N-representability conditions along a potential curve: starting from 5 electrons in 5 orbitals of the radical C[C]=C1CC1 with its C1–C2 bond stretched to 2.40 Å

We compare three geometries.
A. The radical C₅H₇ (SMILES C[C]=C1CC1, with its heavy atoms numbered from the left), with its C1–C2 bond stretched from 1.45 to 2.40 Å. Its heavy atoms lie in the xy plane. Bond lengths in Å: C2–C3 1.27.
B. The radical C₅H₇, with its C1–C2 bond stretched from 1.45 to 2.85 Å. Its heavy atoms lie in the xy plane. Bond lengths in Å: C2–C3 1.27.
C. The radical C₅H₇, with its C1–C2 bond stretched from 1.45 to 3.50 Å. Its heavy atoms lie in the xy plane. Bond lengths in Å: C2–C3 1.27.

We keep 5 electrons in 5 localized ROHF/6-31G orbitals of the doublet, and freeze the other 32. Filled in the mean field: 1 = sp(C2), 2 = πz(C2–C3). Half filled: 3 = sp(C1). Empty: 4 = p(C2), 5 = πz*(C2–C3).

H = Σ h_pq E_pq + ½ Σ (pq|rs)(E_pq E_rs − δ_qr E_ps), where E_pq = a_p†a_q + b_p†b_q, and a and b annihilate up and down electrons. Our bounds are for this finite model, defined by these rounded integrals, with h_pq = h_qp, (pq|rs) = (qp|rs) = (rs|pq) and all others zero. Repulsion integrals under 4 were replaced by their mean field. All energies are in millihartree. H leaves out the nuclear repulsion and the frozen electrons' energy, which change with the geometry, so only the gaps can be compared between geometries. Each integral is given at A/B/C.
h11 = −2150/−2098/−2047, h22 = −1813/−1783/−1754, h33 = −1394/−1229/−1073, h44 = −1834/−1820/−1785, h55 = −1562/−1532/−1500, h13 = 109/70/38, h14 = −68/−25/−13, h25 = −248/−237/−227, h34 = −125/−63/−28
(11|11) = 618/639/646, (11|22) = 381/388/389, (11|33) = 336/254/191, (11|44) = 524/538/542, (11|55) = 441/450/453, (22|22) = 469/469/469, (22|33) = 215/173/140, (22|44) = 419/423/423, (22|55) = 478/477/477, (33|33) = 546/592/596, (33|44) = 290/217/167, (33|55) = 234/186/148, (44|44) = 573/584/585, (44|55) = 462/467/467, (55|55) = 515/515/515
(12|12) = 30/31/31, (13|13) = 49/15/0, (14|14) = 76/82/84, (15|15) = 55/57/58, (24|24) = 13/13/13, (25|25) = 140/139/139, (34|34) = 31/7/0, (35|35) = 6/0/0, (45|45) = 19/19/19
(11|13) = −77/−52/−25, (11|14) = 23/6/0, (11|25) = 128/131/132, (11|34) = 33/20/8, (22|13) = −52/−32/−15, (22|14) = 13/0/0, (22|25) = −17/−18/−18, (22|34) = 36/16/6, (33|13) = 63/41/17, (33|14) = 4/15/13, (33|25) = 47/33/22, (33|34) = −66/−36/−15, (44|13) = −68/−46/−22, (44|14) = 30/8/0, (44|25) = 92/92/92, (44|34) = 44/22/8, (55|13) = −64/−39/−18, (55|14) = 16/4/0, (55|25) = 7/8/8, (55|34) = 39/18/7
(12|15) = 38/40/40, (12|23) = −8/−5/0, (12|35) = −11/−6/0, (13|14) = 14/9/0, (13|25) = −22/−14/−6, (13|34) = −33/−7/0, (14|25) = 7/0/0, (14|34) = −16/−12/−5, (15|23) = −10/−6/0, (15|35) = −16/−9/−4, (15|45) = 4/0/0, (24|45) = 13/13/13, (25|34) = 7/0/0

We want one set of conditions that bounds the energy E of the lowest doublet well at all three geometries. Which are needed where? The variational 2-RDM (two-electron reduced density matrix) lower bound, or bootstrap, is a semidefinite program. Its unknowns are the one- and two-body moments (expectation values), and it minimizes ⟨H⟩ under conditions that the true state meets. The moments that it finds, the minimizer, need not be those of any state. They can be taken real, and averaged over spin rotations and the changes of orbitals' signs that leave H unchanged. For an open shell, averaging over rotations makes the program smaller but the bound weaker. We start with the sum rules ⟨N⟩ = 5, ⟨E_pq N⟩ = 5⟨E_pq⟩ and ⟨S²⟩ = ¾, and with ⟨O†O⟩ ≥ 0 for every O that removes two electrons (the P condition), adds two (Q) or moves one (G). At each step we try further conditions, going on to larger ones, up to a limit, if none gains much. We shortlist them by their results, and from that list keep the cheapest that lowers the largest gap at least nine tenths as much as the best.

For orbital 1, say, α1 = a1†a1, β1 = b1†b1, α1′ = 1 − α1, n1 = E11, m1 = 2 − n1, q1 = n1 − 1, S1 is its spin, and z1, s1 and d1 project on zero, single and double occupation. Numbers are computed in floating point unless they are called proved. Proved bounds are rounded outwards. Unproved energies and gains can be off by 1 in their last digit, as we round them so that they add up. Working uses the printed numbers, an expectation value given without working uses the unrounded moments, and a 0 may be a small number rounded.

The upper bounds come from trial states. Their main configurations are given as the number of electrons in each orbital, with their weights rounded down.
At A, the lowest doublet eigenvector is at −5765.223, with 22100 86.1%, 12110 6.2%, 20102 2.6%, 22010 1.7%, 02120 1.2%, 12200 0.84%.
At B, the lowest doublet eigenvector is at −5593.408, with 22100 94.5%, 20102 2.8%, 02120 1.7%, 12110 0.41%, 02102 0.20%, 12020 0.07%.
At C, the lowest doublet eigenvector is at −5442.728, with 22100 94.9%, 20102 2.8%, 02120 1.8%, 02102 0.21%, 00122 0.06%.

Step 1. P, Q and G leave gaps of 11.668, 6.089 and 2.501.

We look at A. We show a few of the moments, rounded, in units of 10⁻⁴. We mostly pick ones that differ a lot from the trial state's, or that a test below depends on.
moment | meaning | trial state | minimizer
z2 | πz(C2–C3) empty | 297 | 359
m1m2 | holes in sp(C2) times holes in πz(C2–C3) | 112 | 1005
m1n4 | holes in sp(C2) times electrons in p(C2) | 1193 | 1704
S1·S3 | spin correlation of sp(C2) and sp(C1) | −341 | −476
S2·S4 | spin correlation of πz(C2–C3) and p(C2) | −7 | 150
E31 | an electron from sp(C2) to sp(C1) | 1395 | 1742
E51² | a pair from sp(C2) to πz*(C2–C3) | −740 | −1631
Against the trial state, the minimizer changes the terms of H that move no electrons by +17.30. Among the others, it saves most on moving a pair from sp(C2) to πz*(C2–C3) (−4.90), then an electron from sp(C2) to sp(C1) (−4.79), then a pair from sp(C2) to p(C2) (−4.47).

To find the numbered tests, we scan thousands of simple inequalities at the minimizer, and pick a few that it breaks, favouring short ones with a large estimated gain.

(1) The spin of p(C2) can couple to πz(C2–C3) only while that holds one electron, and S2·S4 is −¾ in a singlet and ¼ in a triplet. So S2·S4 ≤ ¼ s2.
⟨¼ s2 − S2·S4⟩ = ¼(118) − 150 = −120.5, which is impossible. The trial state gives 18.1.

(2) An odd number of electrons in sp(C2), sp(C1) and p(C2) leaves a net spin. With Y = m1 − q3 − n4 and T = S1 + S3 + S4, Y + 2Tz is odd, so its square is at least 1, and averaging over rotations gives 3Y² + 4T² ≥ 3.
⟨Y²⟩ = ⟨1 + m1 + n4 + 2 z1 − s3 + 2 d4 − 2 m1q3 − 2 m1n4 + 2 q3n4⟩ = 10000 + 1330 + 1441 + 2(298) − 9594 + 2(222) − 2(264) − 2(1704) + 2(−126) = 29
⟨T²⟩ = ⟨¾ s1 + ¾ s3 + ¾ s4 + 2 S1·S3 + 2 S1·S4 + 2 S3·S4⟩ = ¾(734) + ¾(9594) + ¾(997) + 2(−476) + 2(173) + 2(−454) ≈ 6980
⟨3Y² + 4T² − 3⟩ = 3(29) + 4(6980) − 30000 = −1993, which is impossible. The trial state gives 287.

We look at B.
moment | meaning | trial state | minimizer
m1m2 | holes in sp(C2) times holes in πz(C2–C3) | 35 | 715
q3n4 | excess electrons in sp(C1) times electrons in p(C2) | −14 | 114
S3·S4 | spin correlation of sp(C1) and p(C2) | −23 | −178
E43² | a pair from sp(C1) to p(C2) | 7 | 33
E51² | a pair from sp(C2) to πz*(C2–C3) | −885 | −1546
Against the trial state, the minimizer changes the terms of H that move no electrons by +10.12. Among the others, it saves most on moving a pair from sp(C2) to πz*(C2–C3) (−3.77), then two electrons from sp(C2) and πz(C2–C3) to sp(C1) and πz*(C2–C3) (−2.67), then a pair from sp(C2) to p(C2) (−2.60).

(3) An orbital that is empty or doubly occupied acts as a spin ½ (Anderson's pseudospin), which adding a pair flips. W = ¼[(n3 − 1)(n4 − 1) + (E34² + E43²)] is a product of the pseudospins of sp(C1) and p(C2). It is ¼ or −¾ if neither is singly occupied, and otherwise 0. So W ≤ ¼(1 − s3).
⟨¼(1 − s3) − W⟩ = ⟨¼ + ¼ q3 − ¼ s3 − ¼ q3n4 − ½ E43²⟩ = 2500 + ¼(−10) − ¼(9929) − ¼(114) − ½(33) = −29.75, which is impossible. The trial state gives 4.6.

We look at C.
moment | meaning | trial state | minimizer
m1m2 | holes in sp(C2) times holes in πz(C2–C3) | 27 | 557
m2n5 | holes in πz(C2–C3) times electrons in πz*(C2–C3) | 1155 | 1297
S1·S3 | spin correlation of sp(C2) and sp(C1) | 0 | −156
E21² | a pair from sp(C2) to πz(C2–C3) | 183 | 285
E51² | a pair from sp(C2) to πz*(C2–C3) | −913 | −1261
Against the trial state, the minimizer changes the terms of H that move no electrons by +3.85. Among the others, it saves most on moving a pair from sp(C2) to πz*(C2–C3) (−2.02), then an electron from πz(C2–C3) to πz*(C2–C3) (−1.40), then a pair from sp(C2) to p(C2) (−1.34).

Erdahl's T1 condition is ⟨O†O + OO†⟩ ≥ 0 for any sum O of products of three annihilators. The three-body terms cancel.
(4) This tests the amplitude for moving a pair from sp(C2) to πz(C2–C3) with the T1 operators u = a2b2a5 and v = a1b1a5, writing (u,v) for ⟨u†v + vu†⟩.
(u,u) = ⟨α2β2α5 + α2′β2′α5′⟩ = ⟨½ n5 + z2 − ½ m2n5⟩ = ½(672) + 313 − ½(1297) = 0.5
(v,v) = ⟨α1β1α5 + α1′β1′α5′⟩ = ⟨½ n5 + z1 − ½ m1n5⟩ = ½(672) + 256 − ½(514) = 335
(u,v) = ⟨a2†b2†b1a1⟩ = ⟨½ E21²⟩ = ½(285) = 142.5
For O = 3u − v, (O,O) = 9(0.5) + 335 − 6(142.5) = −515.5, which is impossible. The trial state gives 125. Mixing in 515.5/640.5 ≈ 80% of the trial state would repair it, so alone it can close at most that much of the gap.

T2 is like T1, but for products of a creator followed by two annihilators. T2′ extends T2 by letting each of its two squares add its own single annihilators, on any of the same orbitals, to O. Braces limit O to some orbitals. Three sets in braces give the orbitals for each of O's three factors. We can ask that a few orbitals have a positive reduced density matrix, with only the electron numbers and spins that the other orbitals can complete. Its higher moments are new unknowns, shared with any other condition on those orbitals.
A condition's cost is its number of Lagrange multipliers: one for an equation or inequality, and r(r + 1)/2 for each spin block with r rows, which makes 1000 for P, Q and G. Its gain is the rise in the bound when we add it and solve again.
To search for good orbitals for a type of condition, we estimate the gains of many choices at one geometry, solve with up to three of the most promising, and list the best at that geometry. Other candidates may just take the orbitals of a numbered test. In all we solve with 18 conditions, and list 12.
condition | cost | gain at A | gain at B | gain at C | largest gap
(2) alone | 1 | 1.159 | 0.230 | 0.093 | 10.509
(4) alone | 1 | 0.541 | 0.567 | 0.522 | 11.127
(2) for every choice of orbitals | 10 | 1.161 | 0.241 | 0.146 | 10.507
T1 on {5}{1,2}{1,2} | 11 | 0.691 | 0.647 | 0.600 | 10.977
density matrix of {2,4} | 15 | 0.287 | 0.075 | 0.003 | 11.381
density matrix of {3,4} | 15 | 0.396 | 0.474 | 0.242 | 11.272
(1) for every choice of orbitals | 20 | 0.915 | 0.320 | 0.155 | 10.753
T2′ on {5}†{1}{5} | 22 | 0.105 | 0.000 | 0.000 | 11.563
T2 on {1,3}†{2}{2,5} | 24 | 1.178 | 1.027 | 0.250 | 10.490
T1 on {1,3,4} | 37 | 2.519 | 1.570 | 0.636 | 9.149
T2 on {3,4} | 39 | 0.076 | 0.270 | 0.209 | 11.592
T1 on {1,3}{2,5}{3,5} | 88 | 2.289 | 0.690 | 0.286 | 9.379
We keep T1 on {1,3,4}, and the gaps become 9.149, 4.519 and 1.865.

Step 2. The largest gap is at A.
moment | meaning | trial state | minimizer
d5 | πz*(C2–C3) doubly occupied | 314 | 402
m1m2 | holes in sp(C2) times holes in πz(C2–C3) | 112 | 956
m1n5 | holes in sp(C2) times electrons in πz*(C2–C3) | 179 | 1022
n4n5 | electrons in p(C2) times electrons in πz*(C2–C3) | 98 | 839
E31 | an electron from sp(C2) to sp(C1) | 1395 | 1761

(5) W = S3·S5 − 2 S1·S5 vanishes unless πz*(C2–C3) has an unpaired electron. If only orbital 3 has one too, W ≥ −¾, and if only 1 has, W ≥ −½. If both have, W is −¼ in the quartet and ¼ ± ½√7 in the doublets. So, rounding down, W ≥ −(9/8) s5.
⟨(9/8) s5 + S3·S5 − 2 S1·S5⟩ = (9/8)(15) + (−69) − 2(47) ≈ −146, which is impossible. The trial state gives 38. So alone it can close at most 146/184 ≈ 79% of the gap.

(6) W = ¼[(n4 − 1)(n5 − 1) + (E45² + E54²)] is a product of the pseudospins of p(C2) and πz*(C2–C3). It is ¼ or −¾ if neither is singly occupied, and otherwise 0. So W ≤ ¼(1 − s4).
⟨¼(1 − s4) − W⟩ = ⟨¼ n5 + ½ d4 − ¼ n4n5 − ½ E54²⟩ = ¼(820) + ½(165) − ¼(839) − ½(278) ≈ −61, which is impossible. The trial state gives 148.

We solve with 22 conditions, and list 11.
condition | cost | gain at A | gain at B | gain at C | largest gap
(5) alone | 1 | 0.109 | 0.000 | 0.000 | 9.040
T1 on {1,2} | 3 | 0.000 | 0.000 | 0.000 | 9.149
density matrix of {4,5} | 15 | 0.258 | 0.027 | 0.000 | 8.891
T2′ on {5}†{1}{5} | 22 | 0.123 | 0.001 | 0.000 | 9.026
T1 on {1,2}{1,2}{2,5} | 22 | 1.234 | 0.740 | 0.663 | 7.915
T1 on {1,2,5} | 37 | 1.607 | 1.202 | 0.984 | 7.542
(5) for every choice of orbitals | 60 | 0.246 | 0.090 | 0.010 | 8.903
T2 on {1,5}†{5}{1,2,5} | 65 | 1.036 | 0.375 | 0.162 | 8.113
T2 on {1,2,5}†{5}{1,2} | 99 | 1.924 | 0.782 | 0.863 | 7.225
density matrix of {1,2,5} | 103 | 4.133 | 2.572 | 1.355 | 5.016
T1 on {1,2,3,5} | 220 | 3.709 | 2.114 | 1.196 | 5.440
We keep the density matrix of {1,2,5}, and the gaps become 5.016, 1.947 and 0.510.

Step 3. The largest gap is at A.
moment | meaning | trial state | minimizer
d5 | πz*(C2–C3) doubly occupied | 314 | 360
m2n5 | holes in πz(C2–C3) times electrons in πz*(C2–C3) | 1229 | 1395
S2·S3 | spin correlation of πz(C2–C3) and sp(C1) | 0 | −66
S3·S5 | spin correlation of sp(C1) and πz*(C2–C3) | −10 | 53
E51E32 | electrons from sp(C2) to πz*(C2–C3) and from πz(C2–C3) to sp(C1) | 237 | 705

(7) The spin of sp(C1) can couple to πz*(C2–C3) only while that holds one electron. So S3·S5 ≤ ¼ s5.
⟨¼ s5 − S3·S5⟩ = ¼(69) − 53 ≈ −36, which is impossible. The trial state gives 21.4. So alone it can close at most 36/57.4 ≈ 63% of the gap.

(8) This tests the amplitude for moving an electron from sp(C2) to sp(C1) with the T1 operators u = a1a2b5, v = a2b3a5 and w = b2a3a5.
(u,u) = ⟨α1α2β5 + α1′α2′β5′⟩ = ⟨½ n5 + ¼ m1m2 − ¼ m1n5 − ¼ m2n5 + ⅓ S1·S2 − ⅓ S1·S5 − ⅓ S2·S5⟩ = 12
(v,v) = ⟨α2β3α5 + α2′β3′α5′⟩ = ⟨¼ m2 + ¼ n5 − ¼ m2q3 − ¼ m2n5 + ¼ q3n5 − ⅓ S2·S3 + ⅓ S2·S5 − ⅓ S3·S5⟩ = 33
(w,w) = ⟨β2α3α5 + β2′α3′α5′⟩ = ⟨¼ m2 + ¼ n5 − ¼ m2q3 − ¼ m2n5 + ¼ q3n5 − ⅓ S2·S3 − ⅓ S2·S5 + ⅓ S3·S5⟩ = 66
(u,v) = ⟨a5†b3†b5a1⟩ = ⟨⅙ E31n5 + ⅓ E51E35⟩ = 33
(u,w) = 0
(v,w) = ⟨−a2†b3†b2a3⟩ = ⟨⅔ S2·S3⟩ = −44
For O = 2u − 2v − w, (O,O) = 4(12) + 4(33) + 66 − 8(33) − 4(0) + 4(−44) = −194, which is impossible. The trial state gives 129.

We solve with 18 conditions, and list 8.
condition | cost | gain at A | gain at B | gain at C | largest gap
(7) alone | 1 | 0.009 | 0.002 | 0.000 | 5.007
density matrix of {3,5} | 15 | 0.013 | 0.002 | 0.036 | 5.003
T2 on {3,5} | 39 | 0.006 | 0.001 | 0.034 | 5.010
(8) for every choice of orbitals | 120 | 0.067 | 0.007 | 0.045 | 4.949
T2′ on {2,5}†{5}{1,3} | 146 | 0.239 | 0.135 | 0.027 | 4.777
T1 on {2,5}{1,3,4}{1,3,4} | 192 | 1.935 | 0.612 | 0.158 | 3.081
T1 on {1,3}{2,4,5}{2,4,5} | 192 | 0.662 | 0.535 | 0.163 | 4.354
T1 on {1,2,3,5} | 220 | 1.147 | 0.459 | 0.129 | 3.869
We keep T1 on {2,5}{1,3,4}{1,3,4}, and the gaps become 3.081, 1.335 and 0.352.

Step 4. The largest gap is at A.
moment | meaning | trial state | minimizer
m2n5 | holes in πz(C2–C3) times electrons in πz*(C2–C3) | 1229 | 1317
S2·S3 | spin correlation of πz(C2–C3) and sp(C1) | 0 | 40
S4·S5 | spin correlation of p(C2) and πz*(C2–C3) | 1 | 32
E31 | an electron from sp(C2) to sp(C1) | 1395 | 1501
E53² | a pair from sp(C1) to πz*(C2–C3) | 29 | 91

(9) This tests the amplitude for moving a pair from sp(C2) to πz*(C2–C3) with the T1 operators u = a2a5b5, v = a2a3b3 and w = a1b1a2.
(u,u) = ⟨α2α5β5 + α2′α5′β5′⟩ = ⟨½ m2 + d5 − ½ m2n5⟩ = 29
(v,v) = ⟨α2α3β3 + α2′α3′β3′⟩ = ⟨½ + ½ q3 − ½ s3 − ½ m2q3⟩ = 118
(w,w) = ⟨α1β1α2 + α1′β1′α2′⟩ = ⟨1 − m1 − ½ m2 + z1 + ½ m1m2⟩ = 8785
(u,v) = ⟨a5†b5†b3a3⟩ = ⟨½ E53²⟩ = 46
(u,w) = ⟨a5†b5†b1a1⟩ = ⟨½ E51²⟩ = −482
(v,w) = ⟨a3†b3†b1a1⟩ = ⟨½ E31²⟩ = 7
For O = 18u − 6v + w, (O,O) = 324(29) + 36(118) + 8785 − 216(46) + 36(−482) − 12(7) = −4943, which is impossible. The trial state gives 1989.

(10) The spin of p(C2) can couple to πz*(C2–C3) only while that holds one electron. So S4·S5 ≤ ¼ s5.
⟨¼ s5 − S4·S5⟩ = ¼(46) − 32 = −20.5, which is impossible. The trial state gives 10.4.

We solve with 24 conditions, and list 11. From a long list like this one we also drop some at random, but never the best of all at that geometry.
condition | cost | gain at A | gain at B | gain at C | largest gap
density matrix of {4,5} | 15 | 0.045 | 0.000 | 0.000 | 3.036
(10) for every choice of orbitals | 20 | 0.059 | 0.042 | 0.025 | 3.022
T2 on {1,3} | 39 | 0.000 | 0.004 | 0.016 | 3.081
(9) for every choice of orbitals | 120 | 0.093 | 0.004 | 0.000 | 2.988
density matrices of {1,3,4} and {2,4,5} | 206 | 0.744 | 0.465 | 0.140 | 2.337
T1 on {5}{1,2,3,4}{1,2,4,5} | 211 | 0.477 | 0.247 | 0.058 | 2.604
T1 on {1,2,3,5} | 220 | 0.330 | 0.176 | 0.059 | 2.751
density matrices of {1,3,4}, {2,4,5} and {3,4,5} | 309 | 0.792 | 0.537 | 0.142 | 2.289
T1 on {1,2}{1,2,4,5}{2,3,4,5} | 510 | 0.684 | 0.346 | 0.093 | 2.397
density matrix of {1,2,3,5} | 750 | 1.956 | 0.988 | 0.257 | 1.125
all of T1 | 875 | 1.253 | 0.614 | 0.168 | 1.828
We keep the density matrix of {1,2,3,5}, and the gaps become 1.125, 0.347 and 0.095.

The non-parallelity error, the largest gap less the smallest, has gone from 9.167 to 1.030. For comparison, P, Q and G would leave 2.131, 0.841 and 0.262 with all of T1 at a cost of 875, or 0.283, 0.109 and 0.015 with all of T2′ at a cost of 10455.

For the member of the multiplet with Sz = S, which S₊ annihilates, instead of the average over rotations, P, Q and G alone would cost 2795 and leave an energy gap of 5.353 at A, 3.225 at B and 1.689 at C.

For the conditions that we kept, the Lagrange multipliers write H as a constant plus terms with nonnegative expectation values (a sum-of-squares certificate, too long to print). Rounding them and the trial states, checking in exact arithmetic and rounding the result outwards proves −5766.348 ≤ E(A) ≤ −5765.223, −5593.755 ≤ E(B) ≤ −5593.408 and −5442.823 ≤ E(C) ≤ −5442.727.
Evaluating the certificate in the trial state shows where the remaining gap at A is, rounded so as to add up: 0.247 in P, 0.095 in Q, 0.429 in G, 0.129 in T1 on {1,3,4}, 0.019 in the density matrix of {1,2,5}, 0.057 in T1 on {2,5}{1,3,4}{1,3,4} and 0.149 in the density matrix of {1,2,3,5}.